Mean inverse distances in the exact ground state of masses 3, 1 and ∞ and charges −1, −1 and 6

In the 3D continuum (ħ = 1), three particles with masses 3, 1 and ∞ and charges −1, −1 and 6 have
H = p₁²/6 + p₂²/2 + 1/r₁₂ − 6/r₁₃ − 6/r₂₃.
E is the bottom of the spectrum, with particle 3 fixed. Bound ⟨1/r₁₂⟩ and ⟨1/r₂₃⟩ in the ground state.

Final and intermediate bounds are rounded outwards (lower ones down, upper ones up), with their coefficients rounded in the safe direction and ⟨r₁₂⟩ up. Percentages come from the printed numbers.

1. A trial state. Any state's mean energy bounds E from above. Put r₁₂ = x + y, r₁₃ = x + z, r₂₃ = y + z, with volume r₁₂r₁₃r₂₃ dx dy dz. For the weight exp(−αx − βy − γz), let Π = αβγ. In units of 1/Π³, the overlap (the integral of 1) is 2(α + β + γ)(αβ + αγ + βγ) − 4Π, and the integral of 1/r₁₂ is 2α²β² + (α + β + γ)Π. By parts, ψ = e^(−F) has ⟨p²⟩ = ⟨∇²F⟩/2. Take ψ = exp(−7r₁₃/2 − r₂₃).
ψ² has (α, β, γ) = (7, 2, 9), Π = 126 and overlap 2·18·95 − 4·126 = 2916. 1/r₁₂ gives 2·14² + 2268 = 2660, 1/r₁₃ gives 2·63² + 2268 = 10206 and 1/r₂₃ gives 2·18² + 2268 = 2916.
Then p₁² gives (7/2)·10206 = 35721 and p₂² gives 2916. The kinetic energy is (1/6)·35721 + (1/2)·2916 = 14823/2 and the net attraction is −2660 + 6·10206 + 6·2916 = 76072.
Multiplying the exponents by λ gives ⟨H⟩ ≤ 2.54167λ² − 26.0877λ. At λ ≈ 5.132, E ≤ −26.0877²/(4·2.54167) ≤ −66.941. That's below the threshold −54, so a ground state exists.

2. Bazley's bound. Without 1/r₁₂ the ground state is exp(−18r₁₃ − 6r₂₃), at −54 − 18 = −72, and the next level is 27/2 higher. The bare ground state has ⟨r₁₂⟩ = 3/36 + 3/12 − (3·18² + 7·18·6 + 3·6²)/(2·24³) = 205/768, so by Cauchy–Schwarz 1/r₁₂ is at least 1/(205/768) times its projector. That lifts this one state and leaves the next level where it is.
E ≥ −72 + min(1/(205/768), 27/2) = −13992/205 ≥ −68.254.

3. Varying the repulsion. The ground state is a trial state for H + s/r₁₂, so a lower bound L on that gives s⟨1/r₁₂⟩ ≥ L + 66.941.
s = −1: L = −72, so ⟨1/r₁₂⟩ ≤ 5.06.
s = −0.5: L = −72 + min((1/2)/0.2670, 27/2) ≥ −70.128, so ⟨1/r₁₂⟩ ≤ 6.38.
s = 1.3: L = −72 + min(2.3/0.2670, 27/2) ≥ −63.386, so ⟨1/r₁₂⟩ ≥ 2.73.
s = 2.6: L = −72 + min(3.6/0.2670, 27/2) ≥ −58.517, so ⟨1/r₁₂⟩ ≥ 3.24.
s = 4.4: L = −72 + min(5.4/0.2670, 27/2) = −58.5, so ⟨1/r₁₂⟩ ≥ 1.91.

4. Varying particle 2's attraction. The same works for H + s/r₂₃. For 1s exponents a and b, ⟨r₁₂⟩ = 3/(2a) + 3/(2b) − (3a² + 7ab + 3b²)/(2(a + b)³).
s = −3: the exponent becomes 9 and ⟨r₁₂⟩ ≤ 0.1904; L = −54 − 9²/2 + min(1/0.1904, 30.375) ≥ −89.248, so ⟨1/r₂₃⟩ ≤ 7.44.
s = −2: the exponent becomes 8 and ⟨r₁₂⟩ ≤ 0.2091; L = −54 − 8²/2 + min(1/0.2091, 24) ≥ −81.218, so ⟨1/r₂₃⟩ ≤ 7.14.
s = 2: the exponent becomes 4 and ⟨r₁₂⟩ ≤ 0.3868; L = −54 − 4²/2 + min(1/0.3868, 6) ≥ −59.415, so ⟨1/r₂₃⟩ ≥ 3.76.
s = 3: the exponent becomes 3 and ⟨r₁₂⟩ ≤ 0.5090; L = −54 − 3²/2 + min(1/0.5090, 3.375) ≥ −56.536, so ⟨1/r₂₃⟩ ≥ 3.46.

5. The virial theorem. The kinetic energy is T = −E ≥ 66.941, and dilating the bare bound −72 limits the attraction to 2√(72T). The repulsion is the attraction less 2T, and that limit falls for T > 18, so ⟨1/r₁₂⟩ ≤ 2(√(72·66.941) − 66.941) ≤ 4.97.

Result: 3.24 ≤ ⟨1/r₁₂⟩ ≤ 4.97 and 3.76 ≤ ⟨1/r₂₃⟩ ≤ 7.14. The trial state has 4.68 and 5.13, and the widths are 37.0% and 65.9% of those, against 2.0% for the energy. A large basis gives 4.69 and 5.23 (uncertified).

Second case. Three particles with masses 3, 1 and ∞ and charges −1/2, −1 and 6 have
H = p₁²/6 + p₂²/2 + 1/(2r₁₂) − 3/r₁₃ − 6/r₂₃.

1. A trial state. Take ψ = exp(−3r₁₃/2 − r₂₃).
ψ² has (α, β, γ) = (3, 2, 5), Π = 30 and overlap 2·10·31 − 4·30 = 500. 1/r₁₂ gives 2·6² + 300 = 372, 1/r₁₃ gives 2·15² + 300 = 750 and 1/r₂₃ gives 2·10² + 300 = 500.
Then p₁² gives (3/2)·750 = 1125 and p₂² gives 500. The kinetic energy is (1/6)·1125 + (1/2)·500 = 875/2 and the net attraction is −(1/2)·372 + 3·750 + 6·500 = 5064.
Multiplying the exponents by λ gives ⟨H⟩ ≤ 0.875λ² − 10.128λ. At λ ≈ 5.787, E ≤ −10.128²/(4·0.875) ≤ −29.307. That's below the threshold −18, so a ground state exists.

2. Bazley's bound. Without 1/(2r₁₂) the ground state is exp(−9r₁₃ − 6r₂₃), at −27/2 − 18 = −63/2, and the next level is 81/8 higher. The bare ground state has ⟨r₁₂⟩ = 3/18 + 3/12 − (3·9² + 7·9·6 + 3·6²)/(2·15³) ≤ 0.3087, so by Cauchy–Schwarz 1/(2r₁₂) is at least (1/2)/0.3087 times its projector.
E ≥ −63/2 + min((1/2)/0.3087, 81/8) ≥ −29.881.

3. Varying the repulsion. The ground state is a trial state for H + s/r₁₂, so a lower bound L on that gives s⟨1/r₁₂⟩ ≥ L + 29.307.
s = −0.5: L = −63/2 = −31.5, so ⟨1/r₁₂⟩ ≤ 4.39.
s = −0.25: L = −63/2 + min((1/4)/0.3087, 81/8) ≥ −30.691, so ⟨1/r₁₂⟩ ≤ 5.54.
s = 1.3: L = −63/2 + min(1.8/0.3087, 81/8) ≥ −25.670, so ⟨1/r₁₂⟩ ≥ 2.79.
s = 2.6: L = −63/2 + min(3.1/0.3087, 81/8) ≥ −21.458, so ⟨1/r₁₂⟩ ≥ 3.01.
s = 4.2: L = −63/2 + min(4.7/0.3087, 81/8) = −21.375, so ⟨1/r₁₂⟩ ≥ 1.88.

4. Varying particle 2's attraction. The same works for H + s/r₂₃.
s = −2: the exponent becomes 8 and ⟨r₁₂⟩ ≤ 0.2587; L = −27/2 − 8²/2 + min((1/2)/0.2587, 10.125) ≥ −43.568, so ⟨1/r₂₃⟩ ≤ 7.14.
s = −1: the exponent becomes 7 and ⟨r₁₂⟩ ≤ 0.2796; L = −27/2 − 7²/2 + min((1/2)/0.2796, 10.125) ≥ −36.212, so ⟨1/r₂₃⟩ ≤ 6.91.
s = 1: the exponent becomes 5 and ⟨r₁₂⟩ ≤ 0.3514; L = −27/2 − 5²/2 + min((1/2)/0.3514, 9.375) ≥ −24.578, so ⟨1/r₂₃⟩ ≥ 4.72.
s = 2: the exponent becomes 4 and ⟨r₁₂⟩ ≤ 0.4181; L = −27/2 − 4²/2 + min((1/2)/0.4181, 6) ≥ −20.305, so ⟨1/r₂₃⟩ ≥ 4.50.

5. The virial theorem. The kinetic energy is T = −E ≥ 29.307, and dilating the bare bound −63/2 limits the attraction to 2√((63/2)T). The repulsion is the attraction less 2T, and that limit falls for T > 63/8, so ⟨1/r₁₂⟩ ≤ 2(√((63/2)·29.307) − 29.307)/(1/2) ≤ 4.31.

Result: 3.01 ≤ ⟨1/r₁₂⟩ ≤ 4.31 and 4.72 ≤ ⟨1/r₂₃⟩ ≤ 6.91. The trial state has 4.31 and 5.79, and the widths are 30.2% and 37.8% of those, against 2.0% for the energy. A large basis gives 4.22 and 5.76 (uncertified).